7 to 57 fermions held together by a power-law potential

N identical fermions move in the three-dimensional continuum at zero total momentum, with H = Σpᵢ²/2m + Σv(rᵢⱼ) over all pairs and v(r) = −1/√r. Units are ħ = m = 1. They have four spin states. Bound the bottom E of the spectrum when these hold 2 + 2 + 2 + 1, 5 + 4 + 3 + 2, 8 + 7 + 4 + 2 or 18 + 16 + 12 + 11 particles.

Bounds are rounded outwards (lower ones down, upper ones up), with each boson energy in the summary rounded up. Gaps come from the printed numbers.

Pairs. At zero total momentum H is the sum over pairs of ap² + v with a = 2/N (Hall–Post), so an even pair is above that operator's lowest even level, and an odd pair above its lowest odd one (0 if there is none). Even pairs outnumber odd ones by at most Σ(column − row) over the Young diagram whose columns are the spin populations.
Stars. H is also half the sum, over each choice of a central particle, of the others moving independently around it in ap² + v with a = 1/(N − 1) (Lévy-Leblond). They must fill its levels by Pauli's rule. Let Fₙ be the sum of the lowest n states; labels such as 1p count the levels within a partial wave. A spin state with n particles then contributes [(N − n)Fₙ + nFₙ₋₁]/2.
Upper bounds come from determinants of oscillator orbitals, the lowest being exp(−r²/2s), filled in the order x, y, z, xx, xy, xz, yy, …. With Q quanta, their internal kinetic energy is (Q + (3/2)(N − 1))/2s, and their potential energy is a sum of Talmi integrals Iₖ, the means of v in the densities r²ᵏ exp(−r²/2s). As v is concave in r², any tangent α + λr² lies above it, and that solvable problem bounds E from the same side (envelope theory).

N = 2 + 2 + 2 + 1. At a = 2/7 the even and odd levels are at least −0.6651 and −0.4352. The diagram gives 6, so on average at least 7.5 of the 21 pairs are odd, and E ≥ 13.5 × (−0.6651) + 7.5 × (−0.4352) ≥ −12.25. At a = 1/6 the lowest states are at or above −0.7960 (1s) and −0.5209 (1p ×3), so E ≥ 7.5 F₂ + 6 F₁ = 7.5 × (−1.3169) + 6 × (−0.7960) ≥ −14.66. The determinant has Q = 3 and ⟨H⟩ = 6/s + (51/4)I₀ + 6I₁ + (9/4)I₂. At s = 1.62, I₀, I₁, … ≈ −0.76232, −0.63527, −0.57174, so ⟨H⟩ ≈ 3.704 − 14.818 and E ≤ −11.11. The tangent at r = 2.75 has α ≈ −0.75378 and λ ≈ 0.019935, so E ≤ 21α + 12√(14λ) ≤ −9.48.

N = 5 + 4 + 3 + 2. At a = 1/7 the even and odd levels are at least −0.8380 and −0.5483. The diagram gives −4, so on average at least 47.5 of the 91 pairs are odd, and E ≥ 43.5 × (−0.8380) + 47.5 × (−0.5483) ≥ −62.50. At a = 1/13 the lowest states are at or above −1.0300 (1s), −0.6740 (1p ×3) and −0.6189 (2s), so E ≥ 4.5 F₅ + 7.5 F₄ + 7.5 F₃ + 7.5 F₂ + F₁ = 4.5 × (−3.6709) + 7.5 × (−3.0520) + 7.5 × (−2.3780) + 7.5 × (−1.7040) + 1 × (−1.0300) ≥ −71.06. The determinant has Q = 11 and ⟨H⟩ = 15.25/s + (139/4)I₀ + (83/2)I₁ + (35/4)I₂ + 6I₃. At s = 0.851, I₀, I₁, … ≈ −0.8954, −0.7462, −0.6716, −0.6236, so ⟨H⟩ ≈ 17.92 − 71.70 and E ≤ −53.78. The tangent at r = 2.15 has α ≈ −0.8525 and λ ≈ 0.03688, so E ≤ 91α + 30.5√(28λ) ≤ −46.58.

N = 8 + 7 + 4 + 2. At a = 2/21 the even and odd levels are at least −0.9593 and −0.6277. The diagram gives −35, so on average at least 122.5 of the 210 pairs are odd, and E ≥ 87.5 × (−0.9593) + 122.5 × (−0.6277) ≥ −160.9. At a = 1/20 the lowest states are at or above −1.1891 (1s), −0.7780 (1p ×3), −0.7145 (2s) and −0.6013 (1d ×5), so E ≥ 6.5 F₈ + 11 F₇ + 3.5 F₆ + 8.5 F₄ + 2 F₃ + 9.5 F₂ + F₁ = 6.5 × (−6.0415) + 11 × (−5.4402) + 3.5 × (−4.8389) + 8.5 × (−3.5231) + 2 × (−2.7451) + 9.5 × (−1.9671) + 1 × (−1.1891) ≥ −171.4. The determinant has Q = 24 and ⟨H⟩ = 27/s + (1929/32)I₀ + (1557/16)I₁ + (33/4)I₂ + (615/16)I₃ + (183/32)I₄. At s = 0.628, I₀, I₁, … ≈ −0.9661, −0.8051, −0.7246, −0.6728, −0.6355, so ⟨H⟩ ≈ 42.99 − 172.06 and E ≤ −129.0. The tangent at r = 1.97 has α ≈ −0.8906 and λ ≈ 0.04590, so E ≤ 210α + 54√(42λ) ≤ −112.0.

N = 18 + 16 + 12 + 11. At a = 2/57 the even and odd levels are at least −1.339 and −0.876. The diagram gives −321, so on average at least 958.5 of the 1596 pairs are odd, and E ≥ 637.5 × (−1.339) + 958.5 × (−0.876) ≥ −1694. At a = 1/56 the lowest states are at or above −1.676 (1s), −1.097 (1p ×3), −1.007 (2s), −0.848 (1d ×5), −0.803 (2p ×3), −0.756 (3s) and −0.704 (1f ×7), so E ≥ 19.5 F₁₈ + 9 F₁₇ + 20.5 F₁₆ + 8 F₁₅ + 22.5 F₁₂ + 29 F₁₁ + 5.5 F₁₀ = 19.5 × (−16.195) + 9 × (−15.491) + 20.5 × (−14.787) + 8 × (−14.083) + 22.5 × (−11.820) + 29 × (−11.017) + 5.5 × (−10.214) ≥ −1513. The determinant has Q = 111 and ⟨H⟩ ≈ 97.5/s − 1091.8/s^(1/4). At s = 0.253, ⟨H⟩ ≈ 385 − 1539 and E ≤ −1154. The tangent at r = 1.43 has α ≈ −1.045 and λ ≈ 0.1022, so E ≤ 1596α + 195√(114λ) ≤ −1002.

Summary. The first bound puts every pair in the even level. The gap is between the best lower bound and the upper one, relative to the size of the lower bound.
N | no Pauli rule | parity | stars | upper bound | gap
2 + 2 + 2 + 1 | −13.97 | −12.25 | −14.66 | −11.11 | 9.3% (parity)
5 + 4 + 3 + 2 | −76.26 | −62.50 | −71.06 | −53.78 | 14% (parity)
8 + 7 + 4 + 2 | −201.5 | −160.9 | −171.4 | −129.0 | 20% (parity)
18 + 16 + 12 + 11 | −2138 | −1694 | −1513 | −1154 | 24% (stars)
Subtracting the energy of a Gaussian state of as many bosons proves that antisymmetry costs at least −12.25 + 13.56 = 1.31 for N = 7, −62.50 + 74.03 = 11.53 for N = 14, −160.9 + 195.5 = 34.6 for N = 21 and −1513 + 2073 = 560 for N = 57.